Deep tunnelling of CD₃ in 1-bromo-1,1-difluoroethane

The CD₃ group of 1-bromo-1,1-difluoroethane (SMILES CC(F)(F)Br) turns about its C–C bond. In cm⁻¹, on 2π-periodic functions,

H = −2.68 d²/dφ² + V, V = 1386(1 − cos 3φ)/2 + 6(1 − cos 6φ)/2.

V was fitted to MP2/def2-TZVP energies along a relaxed scan, and F = 2.68 comes from the reduced moment of inertia; the rounded numbers define H.

The ground state, of energy E₀, has period 2π/3. The lowest level whose state gains a phase exp(2πi/3) over that angle lies higher by δ. Bound δ without subtracting two energies. All claims are about this model, not about experiment.

Bounds on E₀, δ and the integrals M and R are rounded outwards (lower ones down, upper ones up), but the tabulated q± and ψ± to the nearest. Ratios, percentages and bounds on δ come from the printed numbers.

Put θ = 3φ, let ψ be the ground state, and write M = ∫ψ² dθ and R = ∫ψ⁻² dθ over one period. Write the other state as fψ, with f(θ + 2π) = exp(2πi/3)f(θ). Then δ = min 24.12∫ψ²|f′|²/∫ψ²|f|². Over any period f changes by √3|f|, so by Cauchy–Schwarz 3|f|² ≤ R∫ψ²|f′|², and δ ≥ 72.36/(MR). Since 4·6 < 1386, V rises all the way from θ = 0 to π, and ψ falls. Now try f = 1 + (exp(2πi/3) − 1)t, with t(θ) = R⁻¹∫₀^θ ψ⁻². It has |f|² = 1 − 3t(1 − t), and ψ²t ≤ θ/R up to π, so ∫ψ²|f|² ≥ M − 3π²/R and δ ≤ 72.36/(MR − 3π²).

A rough E₀ is enough. With c = cos θ, exp(3.7c) has local energy 368.7972 − 603.756c + 324.2028c² ≥ 87.7, which is Barta's lower bound. The state cos^14(θ/2) has ⟨c⟩ = 14/15 and energy 24.12·14²/108 + 1386/30 + 6·29/(15·16) ≈ 43.77 + 46.20 + 0.73. So 87.7 ≤ E₀ ≤ 90.7.

Start at the barrier top with ψ = 1, ψ′ = 0, and follow ψ″ = qψ, q = (V − E₀)/24.12, into the well. By Sturm's comparison a larger q makes ψ larger. On 6 steps of 30°, use q₊ = (max V − 87.7)/24.12 or q₋ = (min V − 90.7)/24.12, with values of ψ± at each step's end:

θ | V | q₋ | q₊ | ψ₋ | ψ₊
180° to 150° | 1386.0 to 1294.7 | 49.92 | 53.83 | 20.2 | 23.3
150° to 120° | 1294.7 to 1044.0 | 39.52 | 50.04 | 577 | 964
120° to 90° | 1044.0 to 699.0 | 25.22 | 39.65 | 9000 | 27600
90° to 60° | 699.0 to 351.0 | 10.79 | 25.34 | 63200 | 434000
60° to 30° | 351.0 to 94.3 | 0.1511 | 10.92 | 175000 | 3070000
30° to 0° | 94.3 to 0.0 | −3.760 | 0.2755 | held | 8640000

The first entries are cosh(7.065π/6) and cosh(7.337π/6). ψ₋ is held constant from the step on which it would turn down, since the true ψ keeps rising. Integrating exactly, M ≤ 2∫ψ₊² ≤ 4.09×10¹³ and R ≤ 2∫ψ₋⁻² ≤ 0.284, which already proves δ ≥ 6.22×10⁻¹² cm⁻¹. The table refines the steps, and its starred rows use 90.599 ≤ E₀ ≤ 90.6, from 15 plane waves and a Schur complement.

steps | M | R | δ | upper/lower | time
6 | [4.92×10¹⁰, 4.09×10¹³] | [0.272, 0.284] | [6.22×10⁻¹², 5.41×10⁻⁹] | 870 | <1 ms
20 | [6.55×10¹¹, 5.06×10¹²] | [0.2727, 0.2742] | [5.21×10⁻¹¹, 4.06×10⁻¹⁰] | 7.8 | 2 ms
100 | [1.46×10¹², 2.35×10¹²] | [0.27287, 0.27335] | [1.12×10⁻¹⁰, 1.82×10⁻¹⁰] | 1.63 | 10 ms
500 | [1.71×10¹², 2.01×10¹²] | [0.27292, 0.27328] | [1.31×10⁻¹⁰, 1.56×10⁻¹⁰] | 1.19 | 40 ms
2500 | [1.76×10¹², 1.95×10¹²] | [0.27293, 0.27326] | [1.35×10⁻¹⁰, 1.51×10⁻¹⁰] | 1.12 | 200 ms
2500* | [1.771×10¹², 1.800×10¹²] | [0.2732418, 0.2732483] | [1.471×10⁻¹⁰, 1.496×10⁻¹⁰] | 1.017 | 200 ms
20000* | [1.7837×10¹², 1.7874×10¹²] | [0.27324459, 0.27324548] | [1.4815×10⁻¹⁰, 1.4847×10⁻¹⁰] | 1.0022 | 1.4 s

At 2500 steps the rough E₀ accounts for 85% of ln(upper/lower). In the end E₀ is known to 0.001 cm⁻¹ and δ to 3.2×10⁻¹³, or 0.22% of itself; subtraction would need both levels to 15 digits (uncertified, it gives 1.4831×10⁻¹⁰). Half a tunnelling period of the CD₃ group in 1-bromo-1,1-difluoroethane is about 0.11 s. Mathieu's deep-well formula 144.72·√(2/π)·s^(3/4)·exp(−4√s), with s = 1386/24.12 ≈ 57.4627 and the term 6(1 − cos 6φ)/2 ignored, gives 1.63×10⁻¹⁰, or 1.10 times the lower bound.

Gaps and ratios use the printed bounds unless stated. Intermediate decimals and uncertified values are each rounded from full precision. The final bounds are the row with 20000 steps, and the worked staircase is the first row.